Classical spins with Kitaev and Dzyaloshinskii–Moriya terms on the checkerboard lattice, with J₁, K₁, D₁, J₂ and J₂′

The infinite checkerboard lattice consists of the integer points (x, y) with x + y odd, with metric R² = x² + y². Only symmetries that also keep the grid of points with x and y both even count. Each site has a classical unit vector S in three dimensions, and each pair of class 1 has the energy J₁ S·S′ + K₁ S_γS′_γ + D₁ n·(S×S′), each pair of class 2 has the energy J₂ S·S′ and each pair of class 2′ has the energy J₂′ S·S′. For the separation (x, y) from S to S′, n is the shortest integer vector along (x, y, 0), and γ is the axis on which n vanishes.

class | R² | example | pairs per site
1 | 2 | (1,0) to (0,1) | 2
2 | 4 | (−1,0) to (1,0) | 1
2′ | 4 | (0,1) to (2,1) | 1

Bound the ground-state energy per site, E₀, for (J₁, K₁, D₁, J₂, J₂′) = (3, 3, −1, −3, −1), (−5, −6, 2, −2, 2), (−5, −5, 5, 3, −1) and (−4, 2, −2, 3, 1).

Decimal bounds, including those on singular values, are rounded outwards (lower ones down, upper ones up). Gaps come from the printed bounds.

The Luttinger–Tisza method relaxes |S| = 1 on every site to ⟨|S|²⟩ = 1 on average. The energy is then a quadratic form in Fourier modes, so E₀ ≥ min λ(k), where λ is the lowest eigenvalue of Λ = ½ Σ M e^(ik·r), summed over the separations r from one sublattice to another, with M the matrix of a bond S·MS′. Here k·r = ux + vy, and the sublattices are those of (0,1) and (1,0). The nonzero upper entries are
Λ(1x,1x) = Λ(1y,1y) = Λ(1z,1z) = J₂ cos 2v + J₂′ cos 2u
Λ(1x,2x) = Λ(1y,2y) = 2J₁ cos u cos v
Λ(1x,2z) = −2D₁ i cos u sin v
Λ(1y,2z) = 2D₁ i sin u cos v
Λ(1z,2x) = 2D₁ i cos u sin v
Λ(1z,2y) = −2D₁ i sin u cos v
Λ(1z,2z) = 2J₁ cos u cos v + 2K₁ cos u cos v
Λ(2x,2x) = Λ(2y,2y) = Λ(2z,2z) = J₂ cos 2u + J₂′ cos 2v

Symmetric points of the zone, with some exact eigenvalues, are:
k₁ = (0°, 0°): J₂ + J₂′ − 2J₁ − 2K₁, J₂ + J₂′ − 2J₁ (×2), 2J₁ + J₂ + J₂′ (×2), 2J₁ + 2K₁ + J₂ + J₂′
k₂ = (90°, 0°): J₂ − J₂′, J₂′ − J₂, and four more
k₃ = (90°, 90°): −J₂ − J₂′ (×6)

For (3, 3, −1, −3, −1), the largest singular value of M is at most 6.217 in class 1, 3 in class 2 and 1 in class 2′, so term by term E₀ ≥ −2·6.217 − 3 − 1 ≥ −16.44.
In floating point, λ = −16, −2.8284, 4 at the symmetric points. The least found is −16, at k₁. A grid of N steps along each reciprocal period misses at most B(2π/N)²/8, where B sums bounds on Λ's second derivatives in those phases. With B = 14, the grids N = 8, 64, 8192 (refined only where needed, in interval arithmetic) each have the least λ = −16, and so prove E₀ ≥ −17.1, −16.017, −16.0001, in 0.1 s.
Collinear spins with periods (2,0), (0,2), pointing along [0,0,1] at (1,0); [0,0,−1] at (0,1), have energies per site, coupling by coupling, of (−6, −6, 0, −3, −1) and E = −16. So −16.0001 ≤ E₀ ≤ −16. Relative to the size of the upper bound, the gaps were 2.8% (terms) and 0.00063% (Luttinger–Tisza, all from the grid and rounding).

For (−5, −6, 2, −2, 2), the largest singular value of M is at most 11.486 in class 1, 2 in class 2 and 2 in class 2′, so term by term E₀ ≥ −2·11.486 − 2 − 2 ≥ −26.98.
Here λ = −22, −5.6569, 0 at the symmetric points. The least found is −22, at k₁. With B = 19, the grids N = 8, 64, 8192 each have the least λ = −22, and so prove E₀ ≥ −23.5, −22.023, −22.0001.
Parallel spins along (0,0,1) have energies (−10, −12, 0, −2, 2) and E = −22. So −22.0001 ≤ E₀ ≤ −22. The gaps were 23% (terms) and 0.00045% (Luttinger–Tisza, all from the grid and rounding).

For (−5, −5, 5, 3, −1), the largest singular value of M is at most 12.808 in class 1, 3 in class 2 and 1 in class 2′, so term by term E₀ ≥ −2·12.808 − 3 − 1 ≥ −29.62.
Here λ = −18, −10.7703, −2 at the symmetric points. The least found is −18.1614, at k = (24.4°, 0°). With B = 26, the grids N = 8, 64, 8192 have the least λ = −18.1583, −18.1607, −18.1614, and so prove E₀ ≥ −20.2, −18.193, −18.1615, in 0.3 s. The eigenvector there would need |S|² = (0.97, 1.03) on the sublattices.
Parallel spins along (0,0,1) have energies (−10, −10, 0, 3, −1) and E = −18. So −18.1615 ≤ E₀ ≤ −18. The gaps were 65% (terms) and 0.90% (Luttinger–Tisza).

For (−4, 2, −2, 3, 1), the largest singular value of M is at most 5.124 in class 1, 3 in class 2 and 1 in class 2′, so term by term E₀ ≥ −2·5.124 − 3 − 1 ≥ −14.25.
Here λ = −4, −4.4721, −4 at the symmetric points. The least found is −6.0896, at k = (52.6°, 52.6°). With B = 12, the grids N = 8, 64, 8192 have the least λ = −6, −6.0884, −6.0896, and so prove E₀ ≥ −6.93, −6.103, −6.0897, in 0.2 s. The eigenvector there is elliptical, with axis ratio 0.77 on the first sublattice.
Coplanar spins, optimized in the 20-site cell with periods (2,2), (10,−10) (directions not listed), have energies (−2.7889, 0.5797, −2.6297, −0.9083, −0.3028) and E ≤ −6.0500. So −6.0897 ≤ E₀ ≤ −6.0500. The gaps were 136% (terms) and 0.66% (Luttinger–Tisza).